Borromean windows of AABC and its parts, in barrier-ringed wells

Particles move in the three-dimensional continuum at zero total momentum, with H = Σkᵢpᵢ² + gΣxᵢⱼ v(rᵢⱼ), p = −i∇ and v(r) = −exp(−r²) + 0.1 exp(−(r/2)²). Here k = ħ²/2m is 1 for A, 1/10 for B and 1/4 for C, and x is 1.5 for AA, 1 for AB, 0.8 for AC and 0.32 for BC. Like particles are bosons. For AAB, AAC, ABC and AABC, numbered as written, bound the critical g above which H has negative spectrum. Which can be bound while none of their parts is?

Bounds are rounded outwards (lower ones down, upper ones up), which can only narrow a proved window. The table's ratios come from the printed bounds, and are also rounded outwards.

Counting nodes at zero energy shows that p² + gv first binds at g₀ ∈ [3.879, 3.8791]. So a pair binds at g₀(kᵢ + kⱼ)/x, which is in [5.172, 5.173] for AA, [4.266, 4.268] for AB, [6.060, 6.062] for AC and [4.242, 4.243] for BC.
If the kinetic energy T is at least Σaᵢⱼpᵢⱼ², with each pᵢⱼ conjugate to rᵢⱼ, then H ≥ 0 for g ≤ g₀ min(a/x). The naive shares (kᵢ + kⱼ)/(number of bodies − 1) drop each pair's overall motion, and Hall and Post's (kᵢ + kⱼ)(mᵢ + mⱼ)/Σm do not. Better still, take a simplex with squared edges Dᵢⱼ, put (Dⱼₗ − Dᵢₗ)/2Dᵢⱼ of each spectator's pₗ into pᵢⱼ, match T whenever pᵢ = −pⱼ and the rest vanish, and tune D until a is nearly proportional to x. Shares and their equations are exact rationals, used unrounded, and decimals of a/x are rounded down. In the other direction, a trial state has negative energy above g = ⟨T⟩/⟨−Σxv⟩.

AAB. For AA and AB, the naive a/x = (2/3, 11/20) gives 2.133, and Hall and Post's (2/9, 1.008) gives only 0.862. Edges D₁₂ = 67 and D₁₃ = 45 give p₁₂ = (p₁ − p₂)/2 and p₁₃ = (p₁ − p₃)/2 − (11/45)p₂. Matching needs
a₁₂ + 1.1084 a₁₃ ≈ 2
(1/4) a₁₂ + 1.0653 a₁₃ ≈ 1.1
so T ≈ 1.156 p₁₂² + 0.7612 (p₁₃² + p₂₃²). Now a/x ≥ (0.7708, 0.7612), and nothing binds up to 2.952. A Gaussian with ⟨r²⟩ ≈ (2.51, 1.76) has ⟨T⟩ ≤ 2.982 and ⟨Σxv⟩ ≤ −0.7418, so its energy is negative from g = 4.020.

AAC. For AA and AC, the naive a/x = (2/3, 25/32) gives 2.586, and Hall and Post's (4/9, 1.302) gives only 1.724. Edges D₁₂ = 29 and D₁₃ = 24 give p₁₂ = (p₁ − p₂)/2 and p₁₃ = (p₁ − p₃)/2 − (5/48)p₂. Matching needs
a₁₂ + 0.7300 a₁₃ ≈ 2
(1/4) a₁₂ + 1.1567 a₁₃ ≈ 1.25
so T ≈ 1.438 p₁₂² + 0.7699 (p₁₃² + p₂₃²). Now a/x ≥ (0.9586, 0.9623), and nothing binds up to 3.718. A Gaussian with ⟨r²⟩ ≈ (2.16, 1.86) has ⟨T⟩ ≤ 3.360 and ⟨Σxv⟩ ≤ −0.6689, so its energy is negative from g = 5.024.

ABC. For AB, AC and BC, the naive a/x = (11/20, 25/32, 0.5468) gives 2.121, and Hall and Post's (0.8066, 25/48, 49/48) gives only 2.020. Edges D₁₂ = 46, D₁₃ = 55 and D₂₃ = 27 give p₁₂ = (p₁ − p₂)/2 − (7/23)p₃, p₁₃ = (p₁ − p₃)/2 − (19/110)p₂ and p₂₃ = (p₂ − p₃)/2 + (1/6)p₁. Matching needs
a₁₂ + 0.4526 a₁₃ + (1/9) a₂₃ ≈ 1.1
0.6470 a₁₂ + a₁₃ + (4/9) a₂₃ ≈ 1.25
0.0383 a₁₂ + 0.1071 a₁₃ + a₂₃ ≈ 0.35
so T ≈ 0.7877 p₁₂² + 0.6282 p₁₃² + 0.2526 p₂₃². Now a/x ≥ (0.7876, 0.7851, 0.7892), and nothing binds up to 3.045. A Gaussian with ⟨r²⟩ ≈ (2.02, 2.46, 1.41) has ⟨T⟩ ≤ 1.861 and ⟨Σxv⟩ ≤ −0.4472, so its energy is negative from g = 4.162.

AABC. For AA, AB, AC and BC, the naive a/x = (4/9, 11/30, 25/48, 0.3645) gives 1.413, and Hall and Post's (1/6, 0.7562, 0.4882, 0.9570) gives only 0.646. Edges D₁₂ = 104, D₁₃ = 68, D₁₄ = 82 and D₃₄ = 41 give p₁₂ = (p₁ − p₂)/2, p₁₃ = (p₁ − p₃)/2 − (9/34)p₂ − (41/136)p₄, p₁₄ = (p₁ − p₄)/2 − (11/82)p₂ − (27/164)p₃ and p₃₄ = (p₃ − p₄)/2 + (7/41)(p₁ + p₂). Matching needs
a₁₂ + 1.1696 a₁₃ + 0.8043 a₁₄ ≈ 2
(1/4) a₁₂ + 1.0554 a₁₃ + 0.4427 a₁₄ + 0.1084 a₃₄ ≈ 1.1
(1/4) a₁₂ + 0.6437 a₁₃ + 1.1338 a₁₄ + 0.4499 a₃₄ ≈ 1.25
0.0788 a₁₃ + 0.2249 a₁₄ + a₃₄ ≈ 0.35
so T ≈ 0.9032 p₁₂² + 0.6061 (p₁₃² + p₂₃²) + 0.4823 (p₁₄² + p₂₄²) + 0.1937 p₃₄². Now a/x ≥ (0.6021, 0.6061, 0.6029, 0.6053), and nothing binds up to 2.335. A Gaussian with ⟨r²⟩ ≈ (2.62, 1.80, 2.19, 1.24) has ⟨T⟩ ≤ 3.642 and ⟨Σxv⟩ ≤ −1.140, so its energy is negative from g = 3.195.

Sums of correlated Gaussians (their number and time in brackets) give upper bounds. The last column is the critical g relative to the g at which one of the cluster's pairs first binds, so it is at most 1.
cluster | critical g ≥ | ≤, small basis | ≤, large basis | ratio
AAB | 2.952 | 3.465 (8, 0.2 s) | 3.459 (32, 1.0 s) | [0.691, 0.811]
AAC | 3.718 | 4.344 (8, 0.1 s) | 4.334 (32, 1.1 s) | [0.718, 0.838]
ABC | 3.045 | 3.564 (8, 0.1 s) | 3.547 (32, 0.6 s) | [0.717, 0.837]
AABC | 2.335 | 2.863 (10, 0.2 s) | 2.855 (48, 4.8 s) | [0.550, 0.674]
AAB is bound with no bound part for 3.459 < g ≤ 4.266. AAC is bound with no bound part for 4.334 < g ≤ 5.172. ABC is bound with no bound part for 3.547 < g ≤ 4.242. AABC is bound with no bound part for 2.855 < g ≤ 2.952.